OHe⁹⁺ at a bond length of 0.1: bounding the mean distance from the nucleus of charge 2 from both sides by a moment bootstrap

An electron moves around two fixed nuclei on the z axis: A, of charge 8, at z = −0.05, and B, of charge 2, at z = 0.05. Its distances are a from A and b from B. E is the ground-state energy. In atomic units, without the constant Coulomb energy between A and B,
  H = −∇²/2 + V, with V = −8/a − 2/b.
Take it as known from a trial state that E ≤ −45.7273. The trial state's other means are not bounds, however. The task is to bound the mean distance from the nucleus of charge 2 in the exact state, without a basis set.

The configurations are |a − b| ≤ 0.1 ≤ a + b. Let c = (a² + b² − 0.01)/(2ab), the cosine of the angle between the directions to A and B. The lowest state is unique and has no nodes, so it is a function of a and b. With Δ = ∇²,
  |∇a|² = 1, |∇b|² = 1, ∇a·∇b = c, Δa = 2/a, Δb = 2/b.
The quantity to bound is the mean of O = b. In the trial state, which comes from a large variational calculation, this mean is about 0.1834 (computed).

Let ψ be the lowest state, ⟨X⟩ the mean of X with weight |ψ|², and g = ∇ ln ψ. For any function f, ⟨f(H − E)⟩ = 0, which after integrating by parts reads
  ⟨f|g|²/2 + f(V − E) − Δf/4⟩ = 0.
For any vector field Y, integrating by parts gives
  ⟨Y·g + div Y/2⟩ = 0,
where div(h∇v) = ∇h·∇v + hΔv. Here Y and ∇f must stay bounded near the charges, have no jumps, and grow at most like a power, so that no boundary term is left. The bootstrap keeps a few of these identities, forgets that they come from a wave function, and allows any probability distribution of the configuration and of g that satisfies them. The bound is the most extreme mean of any allowed distribution. An identity that this distribution already satisfies can't improve it alone. One that it violates may not either, if other distributions tie with it. To prove a bound, add the identities with multipliers, so that f and Y become sums. Completing the square in g gives
  ⟨f(V − E) − Δf/4 + div Y/2 − |Y|²/(2f)⟩ ≤ 0, provided that f ≥ 0.
As f ≥ 0, this stays true with E raised to −45.7273. Call the function in these brackets U. Then if O + U ≥ C everywhere, ⟨O⟩ ≥ C, and if O − U ≤ C everywhere, ⟨O⟩ ≤ C. “Proved” means that this was verified rigorously for all configurations by Bernstein subdivision. Proved bounds are rounded outwards. Limits are for ε → 0⁺, and a vanishing probability can still add to a mean that is large there. The distributions are rounded, so they meet even the kept identities only to within about 3% of their terms.

Each round scans a list of 27 simple identities (28 for the upper bound) for single additions, taking each f with its matching Y. It also looks for groups, by adding all the identities up to some degree and, if they gain, dropping the least useful in turn. It sets aside additions that gain too little, are numerically doubtful, or would bring more than 6 new identities or 14 in all. Of the rest it keeps the one with the largest estimate of ln(old gap/new gap)/(n + 1), even if another has a better bound. Here n is the number of identities added, and the gap is to the trial state's mean of O. Any other additions shown are picked afterwards, and only if their bounds are worse and don't nearly tie. The tests on the distributions also come afterwards, and play no part in the choice.

First the lower bound. Start with (1), (2) and (3):
  (1) f = 1: ⟨|g|²⟩/2 − 8⟨1/a⟩ − 2⟨1/b⟩ − E = 0.
  (2) Y = ∇a: ⟨∇a·g⟩ + ⟨1/a⟩ = 0.
  (3) Y = ∇b: ⟨∇b·g⟩ + ⟨1/b⟩ = 0.
With f = 0.0025 and Y = 0.02∇a + 0.01∇b, ⟨O⟩ ≥ 0.075 is proved.

Round 1. Some of the candidate identities:
  (4) f = a: ⟨a|g|²⟩/2 − ⟨1/a⟩/2 − 8 − 2⟨a/b⟩ − E⟨a⟩ = 0.
  (5) Y = a∇a: ⟨a∇a·g⟩ + 3/2 = 0.
  (6) Y = a∇b: ⟨a∇b·g⟩ + ⟨a/b⟩ + ⟨c⟩/2 = 0.
  (7) f = b: ⟨b|g|²⟩/2 − ⟨1/b⟩/2 − 2 − 8⟨b/a⟩ − E⟨b⟩ = 0.
  (8) Y = b∇a: ⟨b∇a·g⟩ + ⟨b/a⟩ + ⟨c⟩/2 = 0.
  (9) Y = b∇b: ⟨b∇b·g⟩ + 3/2 = 0.
  (10) f = ab: ⟨ab|g|²⟩/2 − ⟨a/b⟩/2 − ⟨b/a⟩/2 − 2⟨a⟩ − 8⟨b⟩ − ⟨c⟩/2 − E⟨ab⟩ = 0.
  (11) Y = ab∇a: ⟨ab∇a·g⟩ + 3⟨b⟩/2 + ⟨ac⟩/2 = 0.
  (12) Y = ab∇b: ⟨ab∇b·g⟩ + 3⟨a⟩/2 + ⟨bc⟩/2 = 0.
Adding identities to those kept so far would give (computed):
  (4), (5) and (6): ⟨O⟩ ≥ 0.145
  (7), (8) and (9): ⟨O⟩ ≥ 0.111
  (4) and (8): ⟨O⟩ ≥ 0.147
  (10), (11) and (12): ⟨O⟩ ≥ 0.102
Keep (4) and (8). Leaving one of them out would give, for example (computed):
  (4) alone: ⟨O⟩ ≥ 0.081
With f = 0.0066 + 0.007a and Y = (0.043 + 0.135b)∇a + 0.021∇b, ⟨O⟩ ≥ 0.145 is proved.
The allowed distribution with the smallest ⟨O⟩ is about this one (computed), which no wave function has:
  probability 0.516 at a = 0.171, b = 0.071 (on the axis, on the side of B), with g = −6.74∇a − 2.69∇b
  probability 0.4 at a = 0.152, b = 0.252 (on the axis, on the side of A), with g = −10∇a − 2.7∇b
  probability 0.071 at a = 0.015, b = 0.085 (between A and B, on the side of A), with g = −8.12∇a − 3.13∇b
  probability 0.013 at a = 0.09, b = 0.1 (on the side of A), with g = −7.81∇a − 2.9∇b

Round 2. Some of the candidate identities, tested on this distribution with E = −45.7273:
  (7) as above.
    Here the left side is 9.9 − 4.9 − 2.0 − 10.4 + 6.6 ≈ −0.8.
  (9) as above.
    Here the left side is −1.60 + 1.50 ≈ −0.10.
  (5) as above.
    Here the left side is −1.62 + 1.50 ≈ −0.12.
  (13) f = a²: ⟨a²|g|²⟩/2 − 3/2 − 2⟨a²/b⟩ − 8⟨a⟩ − E⟨a²⟩ = 0.
    Here the left side is 1.42 − 1.50 − 0.50 − 1.21 + 1.12 ≈ −0.67.
  (14) Y = a²∇a: ⟨a²∇a·g⟩ + 2⟨a⟩ = 0.
    Here the left side is −0.261 + 0.303 ≈ 0.042.
  (15) Y = a²∇b: ⟨a²∇b·g⟩ + ⟨a²/b⟩ + ⟨ac⟩ = 0.
    Here the left side is −0.260 + 0.250 + 0.148 ≈ 0.138.
  (6) as above.
    Here the left side is −1.61 + 1.51 + 0.43 ≈ 0.33.
Adding identities to those kept so far would give (computed):
  (7) and (9): ⟨O⟩ ≥ 0.148
  (5): ⟨O⟩ ≥ 0.147
  (13), (14) and (15): ⟨O⟩ ≥ 0.158
  (6): ⟨O⟩ ≥ 0.151
  (9): ⟨O⟩ ≥ 0.148
Keep (13), (14) and (15). Leaving one of them out would give, for example (computed):
  (13) and (15) alone: ⟨O⟩ ≥ 0.154
  (13) and (14) alone: no gain (meaning under about 1% of what is left to gain)
With f = 0.0205 − 0.005a + 0.003a² and Y = (0.156 + 0.057b − 0.8a²)∇a + (0.033 + 0.8a²)∇b, ⟨O⟩ ≥ 0.157 is proved.
The allowed distribution with the smallest ⟨O⟩ is about this one (computed), which no wave function has:
  probability 0.785 at a = 0.134, b = 0.107 (on the side of B), with g = −7.43∇a − 2.38∇b
  probability 0.18 at a = 0.265, b = 0.365 (on the axis, on the side of A), with g = −6.22∇a − 4.6∇b
  probability 0.028 at a = 0.01, b = 0.11 (on the axis, on the side of A), with g = −7.93∇a − 1.6∇b
  probability 0.007 at a = 0.8, b = 0.8 (in the midplane), with g = 16.9∇a − 29.6∇b

Round 3. Some of the candidate identities, tested on this distribution with E = −45.7273:
  (7) as above.
    Here the left side is 8.02 − 4.05 − 2.00 − 9.52 + 7.24 ≈ −0.31.
  (6) as above.
    Here the left side is −1.37 + 1.12 + 0.37 ≈ 0.12.
  (5) as above.
    Here the left side is −1.54 + 1.50 ≈ −0.04.
Adding identities to those kept so far would give (computed):
  (5): ⟨O⟩ ≥ 0.1622
  (6) and (7): ⟨O⟩ ≥ 0.1724
Keep (6) and (7). Leaving one of them out would give, for example (computed):
  (7) alone: ⟨O⟩ ≥ 0.1628
  (6) alone: ⟨O⟩ ≥ 0.1689
With f = 0.01382 + 0.0006a − 0.02b + 0.009a² and Y = (0.1106 − 0.143b − 0.3a²)∇a + (0.0056 + 0.1a + 0.26a²)∇b, ⟨O⟩ ≥ 0.1721 is proved.
The allowed distribution with the smallest ⟨O⟩ is about this one (computed), which no wave function has:
  probability 0.27 at a = 0.091, b = 0.063 (on the side of B), with g = −7.81∇a − 1.3∇b
  probability 0.27 at a = 0.227, b = 0.166 (on the side of B), with g = −6.43∇a − 3.76∇b
  probability 0.25 at a = 0.055, b = 0.155 (on the axis, on the side of A), with g = −8.12∇a − 1.1∇b
  probability 0.21 at a = 0.244, b = 0.344 (on the axis, on the side of A), with g = −5.71∇a − 5.97∇b

Round 4. Some of the candidate identities, tested on this distribution with E = −45.7273:
  (5) as above.
    Here the left side is −1.53 + 1.50 ≈ −0.03.
  (9) as above.
    Here the left side is −1.68 + 1.50 ≈ −0.18.
Adding identities to those kept so far would give (computed):
  (5): ⟨O⟩ ≥ 0.1738
  (9): ⟨O⟩ ≥ 0.1747
Keep (9). With f = 0.01995 + 0.0012a − 0.024b + 0.009a² and Y = (0.1569 − 0.1485b − 0.37a²)∇a + (0.0132 + 0.12a − 0.03b + 0.32a²)∇b, ⟨O⟩ ≥ 0.1743 is proved.

Now the upper bound. Start with (1), (2) and (3).
No bound is found with these alone, so the search first adds (16), (17) and (18):
  (16) f = b²: ⟨b²|g|²⟩/2 − 3/2 − 8⟨b²/a⟩ − 2⟨b⟩ − E⟨b²⟩ = 0.
  (17) Y = b²∇a: ⟨b²∇a·g⟩ + ⟨b²/a⟩ + ⟨bc⟩ = 0.
  (18) Y = b²∇b: ⟨b²∇b·g⟩ + 2⟨b⟩ = 0.
With f = 0.002 + 0.1026b² and Y = (0.0168 + 0.79b²)∇a + (0.004 + 0.18b²)∇b, ⟨O⟩ ≤ 0.189 is proved.
The allowed distribution with the largest ⟨O⟩ is about this one (computed), which no wave function has:
  probability 0.677 at a = 0.084, b = 0.128 (on the side of A), with g = −8.08∇a − 1.9∇b
  probability 0.3 at a = 0.25, b = 0.31 (on the side of A), with g = −7.82∇a − 1.8∇b
  probability 0.023 at a = 0.3, b = 0.4 (on the axis, on the side of A), with g = −7.78∇a − 1.8∇b
  probability 1.4ε at a = 0.1 + ε, b = ε (at B), with g = −8.4∇a − 2∇b

Round 1. Some of the candidate identities, tested on this distribution with E = −45.7273:
  (9) as above.
    Here the left side is −1.56 + 1.50 ≈ −0.06.
  (4) as above.
    Here the left side is 6.25 − 4.67 − 8.00 − 1.69 + 6.35 ≈ −1.76.
  (5) as above.
    Here the left side is −1.31 + 1.50 ≈ 0.19.
  (6) as above.
    Here the left side is −1.16 + 0.84 + 0.37 ≈ 0.05.
  (8) as above.
    Here the left side is −1.78 + 1.43 + 0.37 ≈ 0.02.
Adding identities to those kept so far would give (computed):
  (4) and (9): ⟨O⟩ ≤ 0.1859
  (4), (5) and (6): ⟨O⟩ ≤ 0.1863
  (8): ⟨O⟩ ≤ 0.1886
Keep (4) and (9). Leaving one of them out would give, for example (computed):
  (9) alone: ⟨O⟩ ≤ 0.1885
  (4) alone: ⟨O⟩ ≤ 0.1873
With f = 0.002174 − 0.0018a + 0.0958b² and Y = (0.0182 + 0.615b²)∇a + (0.004 − 0.03b + 0.3b²)∇b, ⟨O⟩ ≤ 0.186 is proved.
The allowed distribution with the largest ⟨O⟩ is about this one (computed), which no wave function has:
  probability 0.585 at a = 0.084, b = 0.12 (on the side of A), with g = −7.95∇a − 1.4∇b
  probability 0.23 at a = 0.145, b = 0.245 (on the axis, on the side of A), with g = −7.19∇a − 1.9∇b
  probability 0.17 at a = 0.45, b = 0.35 (on the axis, on the side of B), with g = −7.14∇a − 2.31∇b
  probability 0.015 at a = 0.13, b = 0.03 (on the axis, on the side of B), with g = −9.26∇a − 1.7∇b
  probability 0.55ε at a = 0.1 + ε, b = ε (at B), with g = −9.13∇a − 2∇b

Round 2. Some of the candidate identities, tested on this distribution with E = −45.7273:
  (19) f = ab²: ⟨ab²|g|²⟩/2 − 3⟨a⟩/2 − ⟨b²/a⟩/2 − 2⟨ab⟩ − 8⟨b²⟩ − ⟨bc⟩ − E⟨ab²⟩ = 0.
    Here the left side is 0.529 − 0.241 − 0.121 − 0.082 − 0.345 − 0.156 + 0.552 ≈ 0.136.
  (20) Y = ab²∇a: ⟨ab²∇a·g⟩ + 3⟨b²⟩/2 + ⟨abc⟩ = 0.
    Here the left side is −0.113 + 0.065 + 0.038 ≈ −0.010.
  (7) as above.
    Here the left side is 7.7 − 3.7 − 2.0 − 10.9 + 8.5 ≈ −0.4.
  (8) as above.
    Here the left side is −1.69 + 1.36 + 0.37 ≈ 0.04.
  (6) as above.
    Here the left side is −1.34 + 0.88 + 0.37 ≈ −0.09.
  (21) Y = ab²∇b: ⟨ab²∇b·g⟩ + 2⟨ab⟩ + ⟨b²c⟩/2 = 0.
    Here the left side is −0.111 + 0.082 + 0.020 ≈ −0.009.
  (10) as above.
    Here the left side is 1.77 − 0.44 − 0.68 − 0.32 − 1.49 − 0.37 + 1.87 ≈ 0.34.
  (11) as above.
    Here the left side is −0.380 + 0.280 + 0.070 ≈ −0.030.
  (12) as above.
    Here the left side is −0.363 + 0.241 + 0.078 ≈ −0.044.
  (5) as above.
    Here the left side is −1.48 + 1.50 ≈ 0.02.
Adding identities to those kept so far would give (computed):
  (7) and (8): ⟨O⟩ ≤ 0.18583
  (6): ⟨O⟩ ≤ 0.18554
  (19), (20) and (21): ⟨O⟩ ≤ 0.18507
  (10), (11) and (12): ⟨O⟩ ≤ 0.18530
  (5): ⟨O⟩ ≤ 0.18586
Keep (19), (20) and (21). Leaving one of them out would give, for example (computed):
  (19) and (20) alone: ⟨O⟩ ≤ 0.18558
  (19) and (21) alone: ⟨O⟩ ≤ 0.18586
With f = 0.00135 − 0.0011a + 0.0862b² + 0.038ab² and Y = (0.0118 + 0.554b² + 0.66ab²)∇a + (0.0025 − 0.03b + 0.32b² − 0.3ab²)∇b, ⟨O⟩ ≤ 0.18513 is proved.
The allowed distribution with the largest ⟨O⟩ is about this one (computed), which no wave function has:
  probability 0.61 at a = 0.106, b = 0.114 (on the side of A), with g = −8.27∇a − 1.2∇b
  probability 0.26 at a = 0.18, b = 0.28 (on the axis, on the side of A), with g = −7.64∇a − 1.8∇b
  probability 0.13 at a = 0.4, b = 0.33 (on the side of B), with g = −8.44∇a − 1.2∇b
  probability 1.6ε at a = ε, b = 0.1 + ε (at A), with g = −7.84∇a − 1.2∇b
  probability 0.65ε at a = 0.1 + ε, b = ε (at B), with g = −9.52∇a − 2∇b

Round 3. Some of the candidate identities, tested on this distribution with E = −45.7273:
  (12) as above.
    Here the left side is −0.331 + 0.245 + 0.078 ≈ −0.008.
  (22) f = b³: ⟨b³|g|²⟩/2 − 3⟨b⟩ − 8⟨b³/a⟩ − 2⟨b²⟩ − E⟨b³⟩ = 0.
    Here the left side is 0.507 − 0.556 − 0.428 − 0.085 + 0.516 ≈ −0.046.
  (23) Y = b³∇a: ⟨b³∇a·g⟩ + ⟨b³/a⟩ + 3⟨b²c⟩/2 = 0.
    Here the left side is −0.107 + 0.054 + 0.058 ≈ 0.005.
  (24) Y = b³∇b: ⟨b³∇b·g⟩ + 5⟨b²⟩/2 = 0.
    Here the left side is −0.104 + 0.106 ≈ 0.002.
  (8) as above.
    Here the left side is −1.72 + 1.33 + 0.37 ≈ −0.02.
Adding identities to those kept so far would give (computed):
  (12): ⟨O⟩ ≤ 0.18503
  (22), (23) and (24): ⟨O⟩ ≤ 0.18425
  (8): ⟨O⟩ ≤ 0.18504
Keep (22), (23) and (24). Leaving one of them out would give, for example (computed):
  (22) and (23) alone: ⟨O⟩ ≤ 0.18495
  (22) and (24) alone: ⟨O⟩ ≤ 0.18428
With f = 0.000948 − 0.0019a + 0.09445b² + 0.0446ab² − 0.024b³ and Y = (0.0087 + 0.535b² + 0.4ab² + 0.2b³)∇a + (0.00162 − 0.03b + 0.391b² − 0.003ab² − 0.4b³)∇b, ⟨O⟩ ≤ 0.18428 is proved.

Together, 0.1743 ≤ ⟨O⟩ ≤ 0.18428.